The mixture A₂₀B₁₀ in a three-dimensional trap, with Gaussian forces

20 bosons A of mass 4 and ten bosons B of mass 1 move in ℝ³, each with p²/2m + ½mx² (ħ = ω = 1). A pair at distance r has V = 0.2 exp(−r²) for AA, V = −0.2 exp(−r²) for AB and V = 0.2 exp(−r²) for BB. E is the ground-state energy.

Bounds, including those on the pairs' levels, are rounded outwards (lower ones down, upper ones up). The gap and percentages come from the printed numbers.

The total mass is 80 + 10 = 90. Post's identity makes H − 3/2 a sum of pair terms ½wp² + ½kr² + V, with k = mm′/90 and w = (m + m′)²/(90mm′). Bazley's projection certifies their levels.
pair | number | k | w | √(wk) | first order | level ≥
AA | 190 | 8/45 | 2/45 | 0.08889 | 0.1333 + 0.1089 | 0.2288
AB | 200 | 2/45 | 5/72 | 0.05556 | 0.0833 − 0.0593 | 0.0059
BB | 45 | 1/90 | 2/45 | 0.02222 | 0.0333 + 0.0385 | 0.0527
So E ≥ 1.5 + 190 × 0.2288 + 200 × 0.0059 + 45 × 0.0527 = 48.5235.

The internal kinetic energy of A₂₀ and B₁₀ can be reshared, since any normalized mix of pᵢ − P/N, pⱼ − P′/N′ and two species' relative momentum is conjugate to r, with P and P′ their total momenta. A share s from N bosons of total mass M gives like pairs w = 4s/M, and n unlike pairs √w = Σ√(s(N − 1)²/Mn) + √((M + M′)²/90MM′n). A gives 0.522 (was 8/9) to AA and 0.478 (was 1/9) to AB; B gives 0.97 (was 8/9) to AB and 0.03 (was 1/9) to BB (0.35 s to optimize).
pair | w, rounded down | √(wk) | first order | level ≥
AA | 0.522 × 1/20 ≥ 0.026100 | 0.06812 | 0.1022 + 0.1229 | 0.2088
AB | [√(0.478 × 361/16000) + √(0.97 × 81/2000) + √(9/16000)]² ≥ 0.10612 | 0.06868 | 0.1030 − 0.0493 | 0.0401
BB | 0.03 × 2/5 ≥ 0.012000 | 0.01155 | 0.0173 + 0.0687 | 0.0401
Now E ≥ 1.5 + 190 × 0.2088 + 200 × 0.0401 + 45 × 0.0401 = 50.9965.

From above take exp(−½Σar²), with a = 0.12 for AA, 0.071 for AB and −0.0025 for BB. A pair has ⟨r²⟩ = (3/2)R and ⟨exp(−r²)⟩ = (1 + R)^(−3/2), where R is its resistance in a network of conductances a. Modes within A have stiffness 20 × 0.12 + 10 × 0.071 = 3.11 and within B have stiffness 20 × 0.071 − 10 × 0.0025 = 1.395. Energies are rounded up.
pair | R | (3/4)a(1/m + 1/m′) | (3/4)kR | ⟨V⟩ | all such pairs
AA | 2/3.11 ≈ 0.6431 | 0.04500 | 0.08575 | 0.09496 | 42.88490
AB | (19/20)/3.11 + (9/10)/1.395 + 1/14.20 ≈ 1.0211 | 0.06657 | 0.03404 | −0.06960 | 6.20200
BB | 2/1.395 ≈ 1.4337 | −0.00375 | 0.01195 | 0.05268 | 2.73960
With the centre of mass, E ≤ 53.3265.

So 50.9965 ≤ E ≤ 53.3265. The gap 2.3300 is 6.8% of the trial state's Σ|⟨V⟩| = 34.3, and resharing closed 51% of Post's. Gaussians of the unrounded widths overshoot the reshared levels by totals of 0.4463 for AA, 0.4578 for AB and 1.3864 for BB, leaving 0.0395 for the trial state's extra kinetic energy and rounding. Repulsion wins, as E is above the free 45.

Changing only AB gives:
V for AB | A's share to AB | Post | reshared | upper
0.2 exp(−r²) | 0.12 | 72.623 | 72.642 | 74.313
−0.1 exp(−r²) | 0.343 | 57.143 | 58.178 | 59.812
−0.4 exp(−r²) | 0.715 | 27.263 | 34.078 | 37.663